The ground-state spin of Cu₁₁Fe₂ as a 13-site fragment of the face-centred cubic lattice

Sites 1…7, 10, 11, 12, 13 are Cu²⁺ (s = 1/2); sites 8, 9 are Fe³⁺ (s = 5/2). H = Σ J Sᵢ·Sⱼ over 28 bonds (model values, cm⁻¹):
J = 60 on 6–8, 6–9
J = 40 on 1–3, 1–5, 1–6, 1–8, 2–4, 2–6, 2–7, 2–9, 3–5, 3–8, 4–7, 4–9, 5–8, 5–10, 5–12, 6–10, 6–11, 7–9, 7–11, 7–13, 8–10, 8–12, 9–11, 9–13, 10–12, 11–13
Without diagonalizing, which total spin from 1/2 to 21/2 has the least energy E(S)? M is the total Sᶻ.

Bounds are rounded outwards (lower ones down, upper ones up). Differences and the percentage come from the printed bounds.

Lieb–Mattis fails on the loop 1–3–5–1, with its 3 antiferromagnetic bonds. A best collinear state turns 8, 9 down and frustrates 16 bonds, for an energy −810 + 2×160 = −490 and |M| = 1/2.

S(A) sums the spins on the sites A, and a ⊗ b → c gives the sizes of two spins and of their sum. In a coupled state Sᵢ acts as gᵢS(A) (projection theorem), with g = 1 at first. Joining A to B adds the energy K times the product S(A)·S(B), where K = Σ J gᵢgⱼ over the bonds between them:
  Align S(1,3,5,10,12) to 5/2: g = 1/5, inner bonds 6×40×0.25 = 60.
  Align S(2,4,11,13) to 2: g = 1/4, inner bonds 2×40×0.25 = 20.
  Align S(6,7) to 1: g = 1/2.
  S(2,4,11,13) with S₉, 2 ⊗ 5/2 → 1/2: product (0.75 − 6 − 8.75)/2 = −7, K = 4×40×(1/4) = 40, energy −280; g scales by (6 − 7)/0.75 = −4/3 and 7/3.
  S(2,4,9,11,13) with S(6,7), 1/2 ⊗ 1 → 1/2: product (0.75 − 0.75 − 2)/2 = −1, K = 6×40×(−1/3)×(1/2) + 60×(1/2)×(7/3) + 40×(1/2)×(7/3) = 230/3, energy −230/3; g scales by (0.75 − 1)/0.75 = −1/3 and 4/3.
  S(1,3,5,10,12) with S(2,4,6,7,9,11,13), 5/2 ⊗ 1/2 → 3: product (12 − 8.75 − 0.75)/2 = 1.25, K = 2×40×(1/5)×(2/3) = 32/3, energy 40/3; g scales by (8.75 + 1.25)/12 = 5/6 and 1/6.
  S(1…7,9…13) with S₈, 3 ⊗ 5/2 → 1/2: product (0.75 − 12 − 8.75)/2 = −10, K = 5×40×(1/6) + 60×(1/9) = 40, energy −400.
So min E ≤ 60 + 20 − 280 − 230/3 + 40/3 − 400 = −1990/3, with S = 1/2. A matrix-product state certifies E(1/2) ≤ −680.95. Any sector with a lower bound above that is out.

Split H − 138M into solvable pieces, whose minima add up to a lower bound. M′ is a piece's own M:
  4 S₅·S₈ is least at 1/2 ⊗ 5/2 → 2: 4×(−1.75) = −7; likewise S₇·S₉
  S₆·S(1,2) − 1.5M′ is least at 1/2 ⊗ 1 → 1/2: −1 − 1.5×(1/2) = −1.75; likewise S₆·S(1,11), S₆·S(2,10) and S₆·S(10,11)
  38 S₆·S(1,2,8,9,10,11) is least at 1/2 ⊗ 7 → 13/2: 38×(−4) = −152
  22 S₈·S(1,3,6,10,12) − 66M′ is least at 5/2 ⊗ 5/2 → 2: 22×(−5.75) − 66×2 = −258.5; likewise S₉·S(2,4,6,11,13)
  11 S(1,3,5)² − 33M′ is least at spin 1/2: 11×0.75 − 33×(1/2) = −8.25; likewise S(2,4,7)², S(5,10,12)² and S(7,11,13)²
  9 S(1,3,5,8)² − 36M′ is least at spin 1: 9×2 − 36×1 = −18; likewise S(2,4,7,9)², S(5,8,10,12)² and S(7,9,11,13)²
Bonds in several pieces get their full J: 22 + 18 = 40 on 1–3, 1–5, 1–8, 3–5, 3–8; 38 + 2×1 = 40 on 1–6; 2×18 + 4 = 40 on 5–8; 38 + 22 = 60 on 6–8 (and bonds equivalent by symmetry). The pieces' fields total 66 + 36 + 33 + 2×1.5 = 138 on 1, 2, 10, 11; 66 + 36 + 33 = 135 on 3, 4, 12, 13; 2×36 + 2×33 = 138 on 5, 7; 2×66 + 4×1.5 = 138 on 6; 66 + 2×36 = 138 on 8, 9. The field missing on single spins costs at most 4×3×(1/2) = 6. Subtract the squares' s(s+1) terms, 495. The sum is −2×7 − 4×1.75 − 152 − 2×258.5 − 4×8.25 − 4×18 − 6 − 495 = −1296, so at M = S, E(S) ≥ −1296 + 138S. That reaches −680.95 at S ≈ 4.46, and excludes S ≥ 9/2.

A moment bound minimizes ⟨H⟩ requiring only ⟨O†O⟩ ≥ 0 for spin polynomials O of a given degree (at degree 3, scalars and vectors on connected sites), and that S² acts as S(S+1) in the moments used. Optimality adds two facts about a sector's lowest state: ⟨[H, Sᵢ·Sⱼ×Sₖ]⟩ = 0, and ⟨[O, [H, O]]⟩ ≥ 0 for O = Σ c Sᵢ·Sⱼ. Certified bounds on E(S) (costs are for S = 1/2), with a dash where one wasn't run:
S | multiplets | degree 1 (23 moments, <0.1 s) ≥ | degree 2 (461, 0.5 s) ≥ | + optimality (461, 1 s) ≥ | + degree 3 (2115, 10 s) ≥ | trial ≤
1/2 | 923 | −941.31 | −684.33 | −682.95 | −681.02 | −680.95
3/2 | 1572 | −930.90 | −651.64 | −650.16 | −645.17 | −643.53
5/2 | 1847 | −893.17 | −595.91 | – | – | –
7/2 | 1792 | −830.25 | −519.27 | – | – | –
9/2 | 1484 | −744.84 | −421.93 | – | – | –
The spins not listed are already excluded.

Degree 1 removes none; degree 2 removes S = 3/2, 5/2 and 7/2. E(1/2) is enclosed to 0.07 cm⁻¹ (0.010% of 680.95). So the ground state has S = 1/2, as the collinear state suggests. The lowest level of another spin lies between −645.17 + 680.95 = 35.78 and −643.53 + 681.02 = 37.49 cm⁻¹ higher.

Uncertified, symmetrized ⟨Sᵢ·Sⱼ⟩ at S = 1/2 in the last relaxation (trial state in brackets), for one bond of each symmetry class: 0.25 (0.25) on 1–3, 0.25 (0.25) on 1–5, 0.21 (0.21) on 1–6, −1.69 (−1.69) on 1–8, 0.25 (0.25) on 3–5, −1.68 (−1.68) on 3–8, −1.68 (−1.68) on 5–8, −1.34 (−1.34) on 6–8.